The equation of state of the two-orbital Kanamori model on the dimerized chain

Spin-½ electrons move on an infinite one-dimensional lattice with sites A and B in each cell. Each site i also has a second orbital, labelled i′. Each cell's bonds, with the far end's cell offset in brackets, are of two types:
  α (strong): A–B, with t = 1, t′ = 0.5
  β (weak): B–A(1), with t = 0.5, t′ = 0.25
Each site has two bonds.

  H = Σ_bonds [−t T_ij − t′ T_i′j′] + Σ_sites [U d_i + U₂ d_i′ + U′ n_i n_i′ − J_H(2 S_i·S_i′ + (1/2) n_i n_i′ − P_ii′)],

with T_ij = Σ_σ (c†_iσ c_jσ + h.c.), n_i = n_i↑ + n_i↓, d_i = n_i↑ n_i↓, S_i the spin at i and P_ij = c†_i↑ c†_i↓ c_j↓ c_j↑ + h.c. Here U = 4, U₂ = 4, U′ = 3.2 and J_H = 0.4. Let e(n) be the ground-state energy per site at n electrons per site. What do bounds on it prove about the chemical potential, the charge gap at n = 3 and phase separation?

Bounds are rounded outwards (lower ones down, upper ones up), and the lines' intercepts down; a tiny safety margin can shift even round values. Percentages come from the printed numbers.

Lower bounds come from Anderson's argument. In a symmetry-averaged state equivalent terms have equal means, so one cell of H − μ Σ (n_i + n_i′) has the same mean as any cluster operator h with the same total coefficient for each type of term. That mean is at least the lowest level of h over all particle numbers, or the sum of these if several clusters share h. All sites are equivalent. The coefficients are optimized on the sites A0 B0 (I) and B0 A1 (II), and then on A0 B0 A1 B1, there with T_ij and S_i·S_j allowed on further pairs, in 6 s a point. Sites are named by position, so B1 is site B of cell 1. Upper bounds are from matrix-product states of bond dimension up to 56. The gap between the two is given relative to the energy that the upper bound gains over uncorrelated sites, filled at random so as to minimize just the on-site terms.

At n = 3, with sites numbered from 1 as listed, the coefficients on two sites, at μ = 8.6, round to
  h on I = −T_12 − 0.5 T_1′2′ + 0.44(P_11′ + P_22′)/2 − 0.79(S_1·S_1′ + S_2·S_2′)/2 + 5.32(d_1 + d_2)/2 + 4.34(d_1′ + d_2′)/2 + 2.7(n_1 n_1′ + n_2 n_2′)/2 − 9.22(n_1 + n_2)/2 − 8.24(n_1′ + n_2′)/2.
  h on II = −0.5 T_12 − 0.25 T_1′2′ + 0.36(P_11′ + P_22′)/2 − 0.81(S_1·S_1′ + S_2·S_2′)/2 + 2.68(d_1 + d_2)/2 + 3.66(d_1′ + d_2′)/2 + 3.3(n_1 n_1′ + n_2 n_2′)/2 − 7.98(n_1 + n_2)/2 − 8.96(n_1′ + n_2′)/2.
With 0, 1, 2, … electrons the lowest levels are about 0.00, −5.61, −10.29, −13.66, −16.31, −17.034, −17.037, −16.21, −14.46 on I; 0.00, −4.73, −9.09, −12.04, −14.57, −15.76, −16.177, −15.49, −14.34 on II. The proved minima give e ≥ [−17.0366 − 16.1775 + 8.6 × 6]/2 ≥ 9.192.

The table's other lower bounds, including all those on 4 sites, come from separate certificates that are not shown. Unless stated otherwise, what follows uses the better lower bound in each row. Each certificate holds at every density, as a line of slope μ below e(n).
n | lower bound, 2 sites | lower bound, 4 sites | upper bound | uncorrelated sites | gap | the better bound's line
1/4 | −0.376 | −0.376 | −0.347 | 0 | 8.4% | −0.001 − 1.5n
1/2 | −0.751 | −0.633 | −0.576 | 0 | 9.9% | −0.54 − 0.187n
1 | −0.808 | −0.476 | −0.450 | 0 | 5.8% | −1.795 + 1.319n
3/2 | 0.152 | 0.567 | 0.620 | 1.400 | 6.8% | −3.345 + 2.608n
2 | 1.830 | 2.283 | 2.308 | 2.800 | 5.1% | −7.717 + 5n
5/2 | 5.152 | 5.567 | 5.620 | 6.400 | 6.8% | −12.803 + 7.348n
3 | 9.192 | 9.524 | 9.550 | 10.000 | 5.8% | −16.579 + 8.701n
13/4 | 11.721 | 11.860 | 11.914 | 12.500 | 9.2% | −19.906 + 9.774n
7/2 | 14.249 | 14.367 | 14.424 | 15.000 | 9.9% | −22.873 + 10.64n
Exactly, e(0) = 0 and e(4) = 20.

Since e is convex, its slopes on either side of n lie between those of any chords to a lower and a higher density. The best chords give:
  n = 1/4: μ ≥ (−0.376 − 0)/0.25 ≥ −1.51 and μ ≤ (−0.576 + 0.376)/0.25 ≤ −0.80
  n = 1/2: μ ≥ (−0.633 + 0.347)/0.25 ≥ −1.15 and μ ≤ (−0.450 + 0.633)/0.5 ≤ 0.37
  n = 1: μ ≥ (−0.476 + 0.576)/0.5 ≥ 0.20 and μ ≤ (0.620 + 0.476)/0.5 ≤ 2.20
  n = 3/2: μ ≥ (0.567 + 0.450)/0.5 ≥ 2.03 and μ ≤ (2.308 − 0.567)/0.5 ≤ 3.49
  n = 2: μ ≥ (2.283 − 0.620)/0.5 ≥ 3.32 and μ ≤ (5.620 − 2.283)/0.5 ≤ 6.68
  n = 5/2: μ ≥ (5.567 − 2.308)/0.5 ≥ 6.51 and μ ≤ (9.550 − 5.567)/0.5 ≤ 7.97
  n = 3: μ ≥ (9.524 − 5.620)/0.5 ≥ 7.80 and μ ≤ (11.914 − 9.524)/0.25 ≤ 9.56
  n = 13/4: μ ≥ (11.860 − 9.550)/0.25 ≥ 9.24 and μ ≤ (14.424 − 11.860)/0.25 ≤ 10.26
  n = 7/2: μ ≥ (14.367 − 11.914)/0.25 ≥ 9.81 and μ ≤ (20 − 14.367)/0.5 ≤ 11.27
The charge gap at n = 3, the jump of the slope, is at most 9.56 − 7.80 = 1.76. Chords cannot show that it is positive.

If two densities coexist, e is linear between them. That rules out these pairs, and any that enclose them:
  0 and 1/2: mixed with weights 1/2 and 1/2, they have energy at least −0.317, but e(1/4) ≤ −0.347;
  1/4 and 1: mixed with weights 2/3 and 1/3, they have energy at least −0.410, but e(1/2) ≤ −0.576;
  1/2 and 3/2: mixed with weights 1/2 and 1/2, they have energy at least −0.033, but e(1) ≤ −0.450;
  1 and 2: mixed with weights 1/2 and 1/2, they have energy at least 0.903, but e(3/2) ≤ 0.620;
  3/2 and 5/2: mixed with weights 1/2 and 1/2, they have energy at least 3.067, but e(2) ≤ 2.308;
  2 and 3: mixed with weights 1/2 and 1/2, they have energy at least 5.903, but e(5/2) ≤ 5.620;
  5/2 and 13/4: mixed with weights 1/3 and 2/3, they have energy at least 9.762, but e(3) ≤ 9.550;
  3 and 7/2: mixed with weights 1/2 and 1/2, they have energy at least 11.945, but e(13/4) ≤ 11.914;
  13/4 and 4: mixed with weights 2/3 and 1/3, they have energy at least 14.573, but e(7/2) ≤ 14.424.

At a given μ the density minimizes e − μn. A line a + sn and a trial value Φ of e − μn then require a + (s − μ)n ≤ Φ.
  At μ = 1 the state with n = 1 reaches −1.450, so n ≥ (−1.450 + 0.540)/(−0.187 − 1) ≥ 0.76 and n ≤ (−1.450 + 1.795)/(1.319 − 1) ≤ 1.09.
  At μ = 3.5 the state with n = 2 reaches −4.692, so n ≥ (−4.692 + 3.345)/(2.608 − 3.5) ≥ 1.51 and n ≤ (−4.692 + 7.717)/(5 − 3.5) ≤ 2.02.
  At μ = 6 the state with n = 2 reaches −9.692, so n ≥ (−9.692 + 7.717)/(5 − 6) ≥ 1.97 and n ≤ (−9.692 + 12.803)/(7.348 − 6) ≤ 2.31.
  At μ = 8 the state with n = 3 reaches −14.450, so n ≥ (−14.450 + 12.803)/(7.348 − 8) ≥ 2.52 and n ≤ (−14.450 + 16.579)/(8.701 − 8) ≤ 3.04.